Diffusion coefficient of a generalized exclusion process with up to 2 particles a site

Each site of an infinite chain holds 0 to 2 particles. Strings of adjacent sites change at these rates:
10 ⇌ 01: 1 both ways
11 ⇌ 02: 1 both ways
20 ⇌ 11: 1 both ways
21 ⇌ 12: 2 both ways
In equilibrium the sites are independent, and 0, 1, 2 have probabilities 1/3, 1/3, 1/3. Particles are conserved, so there is no gap: if nothing else is conserved, hydrodynamics predicts that a wave of small wave number k relaxes at the rate Dk². Bound the Green–Kubo coefficient D.

Bounds are rounded outwards (lower ones down, upper ones up). Percentages come from the printed bounds, and the one after “at least” is rounded down.

The density is 1, and the particle number's variance per site is χ = 2/3. By the Varadhan–Spohn formula, Dχ is the infimum of ΣPc(d + δG)². The sum is over the forward moves, of probability P, rate c and particle displacement d, and δG is the change in any weighted count G of local patterns. G = 0 gives Dχ ≤ (1/9) + (1/9) + (1/9) + (1/9)(2) = 5/9, so D ≤ 5/6.

Upper bounds. Let N count a pattern, with * for any site. Scaling one count optimally removes b²/A, where b = ΣPc·d·δG and A = ΣPc·δG². For G = N(12) − N(21), the flux Pc splits by (d, δG) as (1, −1): 8/81, (1, 0): 20/81, (1, 1): 14/81, (1, 2): 1/27. The distinct gains from a pattern of up to 3 sites that contains no 0, alone or less its mirror image:
G | b | A | D ≤
N(12) | 2/27 | 20/81 | 0.8000
N(112) | 2/81 | 128/729 | 0.8282
N(122) | 2/81 | 80/729 | 0.8250
N(12) − N(21) | 4/27 | 34/81 | 0.7550
N(112) − N(211) | 4/81 | 142/729 | 0.8146
N(122) − N(221) | 4/81 | 106/729 | 0.8082
Together, N(12) − N(21) and N(1*2) − N(2*1) have A = [[34,−8], [−8,40]]/81 and b = (4/27, 0). The weights −A⁻¹b = (−10/27, −2/27) remove b·A⁻¹b, and give D ≤ 0.7511.

Lower bounds. Take other reversible rates a, of either sign, on the same moves, such that forward minus backward rates in a window equal h(window less its last site) − h(window less its first). Then ΣPa·δG = 0 for every G, and Cauchy–Schwarz gives Dχ ≥ (ΣPad)²/Σ(Pa²/c).
With each rule padded to 2 sites, take a = 1 for 10→01, 3 for 11→02, 3 for 20→11, 2 for 21→12. Then h = [1] + 3[2], where brackets test a pattern. So Dχ ≥ (1)²/(7/3), and D ≥ 9/14.
With each rule padded to 4 sites, take a = 7 for 0100→0010, 8 for 0101→0011, 5 for 0102→0012, 8 for 1100→1010, 9 for 1101→1011, 6 for 1102→1012, 5 for 2100→2010, 6 for 2101→2011, 3 for 2102→2012, 10 for 0110→0020, 12 for 0111→0021, 15 for 0112→0022, 8 for 1110→1020, 10 for 1111→1021, 13 for 1112→1022, 6 for 2110→2020, 8 for 2111→2021, 11 for 2112→2022, 10 for 0200→0110, 8 for 0201→0111, 6 for 0202→0112, 12 for 1200→1110, 10 for 1201→1111, 8 for 1202→1112, 15 for 2200→2110, 13 for 2201→2111, 11 for 2202→2112, 7 for 0210→0120, 13 for 0211→0121, 10 for 0212→0122, 13 for 1210→1120, 19 for 1211→1121, 16 for 1212→1122, 10 for 2210→2120, 16 for 2211→2121, 13 for 2212→2122. Then h = 7[*1*] + [*11] − 2[*12] + 10[*2*] + 2[*21] + 5[*22] − [1*1] + 2[1*2] + [11*] − 4[111] − 9[112] + 2[12*] + 5[121] − 4[122] + 2[2*1] + 4[2*2] − 2[21*] − 9[211] − 5[212] + 5[22*] − 4[221] − 9[222]. So Dχ ≥ (40/9)²/(6499/162), and D ≥ 0.7385.

Optimizing over all patterns, or all such rates, within a window:
sites | independent choices of a | D ≥ | D ≤ | seconds
2 | 2 | 0.6428 | 0.7550 | <0.01
3 | 2 | 0.6428 | 0.7500 | 0.01
4 | 8 | 0.7391 | 0.7494 | 0.08
5 | 16 | 0.7413 | 0.7493 | 1
6 | 54 | 0.7479 | – | 0.6

So 0.7479 ≤ D ≤ 0.7493, a width of 0.19% of the upper bound. The uncorrelated estimate G = 0 is too high by at least 11%. With the same rates at other densities (a on 5 sites, G on 4):
density | bound from G = 0 | D ≥ | D ≤
11/91 | 0.8560 | 0.8450 | 0.8454
5/13 | 0.7728 | 0.7261 | 0.7283
21/13 | 1.137 | 1.076 | 1.084
171/91 | 1.534 | 1.518 | 1.521